Ground state of 21 particles with the inverse-cube repulsion 1/r³ on a spherical cap

21 identical classical particles lie on the part z ≥ 1/2 of the sphere ρ² + z² = 1 (ρ is the distance from the z axis). Each of the 210 pairs adds v = 1/r³, with r the straight-line distance. Enclose the lowest energy E₀ over all configurations.

Bounds, including the cost of any other n, are rounded outwards (lower ones down, upper ones up). Gaps come from the printed bounds.

The tangent in r² at r = 1.26 gives v ≥ 1.2497 − 0.47233r² (rounded outwards). All points lie in a ball of squared radius 0.75, so Σ_pairs r² ≤ 330.75, and E₀ ≥ 106. A regular 21-gon at ρ = 0.86 has the distances 0.256, 0.507, 0.746, 0.969, 1.17, 1.345, 1.49, 1.601, 1.677, 1.715. Unrounded, they give v = 59.36, 7.674, 2.406, 1.099, 0.6245, 0.4112, 0.3026, 0.2436, 0.2121, 0.1982, so E₀ ≤ 1524.

The best of 600 numerical descents (point group C1), with its particles grouped by place on the meridian, and with distances and energies from the unrounded positions:
particles | ρ | z | azimuths φ (°) | nearest r | Σv within
1 | 0.001 | 1 | 101 | 0.557 | 0
7 | 0.535 | 0.845 | 46 97 149 200 251 303 354 | 0.464 | 87.854
13 | 0.866 | 0.5 | 0 28 55 83 111 138 166 194 221 249 277 305 332 | 0.413 | 226.174
Pairs between rows add 40.383 (1 with 2), 13.000 (1 with 3), 195.802 (2 with 3). The total, verified and rounded up, gives E₀ ≤ 563.22.

Let K(x, x′) = Σ_m K_m(s, s′) cos m(φ − φ′), s being the place on the meridian. If each K_m is a positive semidefinite form in a few functions of s, then Σ_ij K, with i = j included, is a sum of squares. Subtracting it and sharing the one-body terms among the pairs gives E₀ ≥ 210 min [v − 2K(x, x′) + W(x) + W(x′)] with W = −K(x, x)/20. With functions adapted to the trial configuration above, a semidefinite program picks K at sampled positions, and the minimum is then bounded rigorously on small cells that cover all positions. Its dual, the relaxed optimum, is a pair distribution that no configuration need have. The table gives its (uncertified) particle count and mean z in zones cut midway between the rows above. Gaps are relative to 21a|v′(a)| = 888, with a = 0.414 the median nearest distance.
functions for m = 0, 1, … | relaxed optimum | lower bound | gap | seconds
4 2 1 1 | 1.27 at 0.97, 1.24 at 0.9, 18.49 at 0.5 | 280 | 32% | 7.7
4 3 2 2 1 1 1 | 0.97 at 0.98, 5.32 at 0.86, 14.71 at 0.5 | 453 | 12% | 7.4
6 4 4 3 3 2 2 2 1 1 | 1.06 at 1, 6.84 at 0.84, 13.1 at 0.5 | 553.24 | 1.1% | 8.3
8 6 6 5 5 4 4 3 3 3 2 1 1 1 1 | 1 at 1, 7.1 at 0.84, 12.9 at 0.5 | 562.37 | 0.096% | 18
10 9 8 8 7 7 6 6 5 5 4 4 3 3 2 2 2 1 1 1 | 1 at 1, 7 at 0.84, 13 at 0.5 | 562.81 | 0.046% | 21

A harmonic costs nothing on a thin ring where its own sum vanishes. On the trial's largest row, the unrounded angles give Σ_ij cos m(φ − φ′) = 1×10⁻⁵, 0, 0, 0, 3×10⁻⁷, 0.004, 0.01, 3×10⁻⁷, 0, 0, 1×10⁻⁹, 0.002, 168.96, 0.003 for m = 1 to 14. Most of the best kernel's gap of 0.41 is lost in passing from sampled positions to whole cells.

The number n of particles with z > cos(3π/32) ≈ 0.957 is 1 in the trial and 1 in the best kernel's relaxed optimum. Once n is fixed, pairs with two, one or no particles there can have separate minima. For n = 1 a new kernel gives 20 × 2.63607 + 190 × 2.6848 ≥ 562.83. One more kernel is made for n = 0 and one for n = 2 to 21 together (77 s in all), and each n takes the best bound from any kernel, the earlier ones included:
n | E, at least
0 | 575.19
1 | 562.83
2 | 567.84
3 | 574.71
4 to 21 | 581.30
Every ground state thus has n = 1, and any other n costs at least 4.6 more. In all, 562.83 ≤ E₀ ≤ 563.22, a gap of 0.044% against the tangent's 51%.